Is Seidl's plan optimal for two particles with a Lorentzian repulsion?

On a continuous line, the unit cells from x = 0 to 7 have constant densities ρ = A 0.75, B 0.5, C 0.3, D 0.2, E 0.1, F 0.1, G 0.05. Pairs at distance d repel with w = 30.25/(d² + 30.25). V is the least mean repulsion of any plan, a joint distribution of the 2 positions with density ρ.

Bounds on V are rounded outwards (lower ones down, upper ones up), and percentages come from the printed numbers. Numbers after “at least” are rounded down, and those after “within” up, as is the constant κ.

With ∫xρ = 3.9 and ∫x²ρ ≈ 12.97, the mean d² of a pair is at most 2(12.97 − 15.21/2) ≈ 10.7, which would need a fixed centre of mass. As w is falling and convex in d², V ≥ 0.738.

The running totals of ρ are 0.75, 1.25, 1.55, 1.75, 1.85, 1.95, 2. Seidl's plan puts particles where they reach t and t + 1, for t uniform in (0, 1), moving linearly through
t | positions | repulsion, at the unrounded positions
0 | 0, 1.5 | 0.931
0.25 | 0.33, 2 | 0.916
0.55 | 0.73, 3 | 0.855
0.75 | 1, 4 | 0.771
0.85 | 1.2, 5 | 0.677
0.95 | 1.4, 6 | 0.588
1 | 1.5, 7 | 0.500
Integrating over t gives V ≤ 0.8220860. The plan would be optimal if w were convex in d, but w is concave below d ≈ 3.18. The tangent at d = 5.5 stays under w down to 0, and using it on that stretch makes w convex and gives V ≥ 0.7704545. The two differ because neighbours come within 1.50.

A plan on cell centres becomes a continuous one, with the same distances, when all particles slide together across their cells. This one gives V ≤ 0.8121:
probability | cells | d | repulsion, rounded
0.3 | AC | 2 | 0.8832
0.2 | AD | 3 | 0.7707
0.1 | AE | 4 | 0.6541
0.1 | AF | 5 | 0.5475
0.05 | AG | 6 | 0.4566
0.25 | BB | 0 | 1.0000

For a lower bound, take any plan and round each coordinate up or down at random, independently and without bias, to a mesh of spacing h. That adds a variance of h²/6 on average, so if w″ ≤ κ the repulsion rises by at most κh²/6 for each pair. Here w″ peaks at d² = 30.25, and κ = 0.0166 suffices. Whatever the plan, each cell's weight goes equally to its ends, giving node occupations m. So for any potential u on the nodes, the rounded plan costs at least the mesh bound, Σmu + min(repulsion − Σu), minimized over all their configurations. For h = 1, with an optimal u rounded:
x = 0, 1, 2, 3, 4, 5, 6, 7: m = 0.375, 0.625, 0.4, 0.25, 0.15, 0.1, 0.075, 0.025; u = 0.3669, 0.4794, 0.5114, 0.4266, 0.31, 0.1975, 0.0909, 0
Rounded down, Σmu is 0.82149 and the minimum is −0.02285, with particles at 0 and 4.

Finer meshes, with upper bounds from sliding plans across cells of side h (the best of which stands for V in gap/V), give
h | nodes | mesh bound | κh²/6, rounded up | V ≥ | V ≤ | gap/V | time
1 | 8 | 0.7986 | 0.0028 | 0.7958 | 0.8121 | 2.0% | 0.02 s
1/2 | 15 | 0.8047 | 0.0007 | 0.8040 | 0.8082 | 0.52% | 0.01 s
1/4 | 29 | 0.80606 | 0.00018 | 0.80588 | 0.80696 | 0.13% | 0.02 s
1/8 | 57 | 0.806439 | 0.000044 | 0.806395 | 0.806670 | 0.034% | 0.02 s
1/16 | 113 | 0.806532 | 0.000011 | 0.806521 | 0.806591 | 0.0087% | 0.05 s
1/32 | 225 | 0.8065560 | 0.0000028 | 0.8065532 | 0.8065704 | 0.0021% | 0.1 s

In the finest mesh plan, particles come as close as 0.031, and the centre of mass has variance 0.40, against 0.83 in Seidl's. A particle's mean distance to its nearest neighbour, by its cell, is (uncertified)
cell | A | B | C | D | E | F | G
Seidl's plan | 2.02 | 2.82 | 1.97 | 2.63 | 3.40 | 4.20 | 5.05
mesh plan | 3.20 | 0.50 | 1.82 | 3.37 | 4.09 | 4.87 | 5.68

The best of these bounds are 0.8065532 ≤ V ≤ 0.8065704, so Seidl's plan is too high by at least 1.9%. Changing the range in w = s/(d² + s), and taking the better of the mesh h = 1/16 and the bounds from Seidl's plan:
s | V ≥ | V ≤ | Seidl's plan | which is
2.25 | 0.3108 | 0.3109 | 0.3109 | optimal, as the tangent at d = 1.5 leaves w unchanged at all its distances
12.25 | 0.66563 | 0.66575 | 0.67227 | too high by at least 0.97%
81 | 0.9061 | 0.9063 | 0.9206 | too high by at least 1.5%
272.25 | 0.96729 | 0.96732 | 0.97402 | too high by at least 0.69%